A hexagon in the magnetic field B = 0.25

The vertices are (0, 0), (9, 0), (10, 1), (10, 7), (2, 7) and (0, 1). Bound the lowest eigenvalue λ₁ of the continuum (−i∇ − A)², with curl A = B and hard walls.

Bounds, including that on |A|, are rounded outwards (lower ones down, upper ones up). Percentages come from the printed bounds.

The flux is 0.25×63.5/2π = 2.53 quanta. Take A = B(−0.7y + 2.4, 0.3x − 1.6).

corner | A/B | squared
(0, 0) | (2.4, −1.6) | 8.32
(9, 0) | (2.4, 1.1) | 6.97
(10, 1) | (1.7, 1.4) | 4.85
(10, 7) | (−2.5, 1.4) | 8.21
(2, 7) | (−2.5, −1) | 7.25
(0, 1) | (1.7, −1.6) | 5.45

So |A| ≤ 2.89B, and by the triangle inequality no √λₙ moves faster than 2.89 per unit of B. If the bound so carried for level n exceeds Ritz value n − 1, Lehmann–Goerisch restores tight lower bounds below n. Each step thus spends at least one level. At B = 0, where Lehmann–Goerisch starts the chain from Liu's bound on a higher level, 0.32244 ≤ λ₁ ≤ 0.32246. Each row carries one bound to the next field, checks it against the Ritz value below it, and encloses λ₁ there.

at the old B | new B | carried bound | Ritz | λ₁
λ₁₅ ≥ 3.734 | 0.016 | (√3.734 − 0.04624)² ≥ 3.557 | λ₁₄ ≤ 3.523 | 0.3226 to 0.3228
λ₁₄ ≥ 3.499 | 0.028 | (√3.499 − 0.03468)² ≥ 3.370 | λ₁₃ ≤ 3.351 | 0.3232 to 0.3233
λ₁₃ ≥ 3.322 | 0.036 | (√3.322 − 0.02312)² ≥ 3.238 | λ₁₂ ≤ 3.207 | 0.3237 to 0.3238
λ₁₂ ≥ 3.182 | 0.056 | (√3.182 − 0.0578)² ≥ 2.979 | λ₁₁ ≤ 2.961 | 0.3255 to 0.3256
λ₁₁ ≥ 2.937 | 0.096 | (√2.937 − 0.1156)² ≥ 2.554 | λ₁₀ ≤ 2.531 | 0.3314 to 0.3315
λ₁₀ ≥ 2.523 | 0.106 | (√2.523 − 0.0289)² ≥ 2.432 | λ₉ ≤ 2.418 | 0.3333 to 0.3334
λ₉ ≥ 2.400 | 0.134 | (√2.400 − 0.08092)² ≥ 2.155 | λ₈ ≤ 2.143 | 0.3398 to 0.3399
λ₈ ≥ 2.127 | 0.144 | (√2.127 − 0.0289)² ≥ 2.043 | λ₇ ≤ 2.025 | 0.3425 to 0.3426
λ₇ ≥ 2.021 | 0.19 | (√2.021 − 0.13294)² ≥ 1.660 | λ₆ ≤ 1.643 | 0.3571 to 0.3572
λ₆ ≥ 1.640 | 0.21 | (√1.640 − 0.0578)² ≥ 1.495 | λ₅ ≤ 1.487 | 0.3646 to 0.3648
λ₅ ≥ 1.477 | 0.25 | (√1.477 − 0.1156)² ≥ 1.209 | λ₄ ≤ 1.160 | 0.381829 to 0.381834

After 11 steps with 581 quintic functions (1.5 s), 0.381829 ≤ λ₁ ≤ 0.381834, a width of 0.0084% of the magnetic shift, which is about 0.381834 − 0.32244 = 0.059394. Also 0.6261 ≤ λ₂ ≤ 0.6262 and 0.9871 ≤ λ₃ ≤ 0.9873. The Landau bound λ₁ ≥ B reaches 65% of λ₁, and the diamagnetic bound, which is the field-free 0.32244, reaches 84%. Uncertified, the field-free state has the position covariance C ≈ [2.71, 0.11; 0.11, 1.59], so its shift B² det C/tr C ≈ 0.0625 in the best linear gauge is 1.05 times the true one.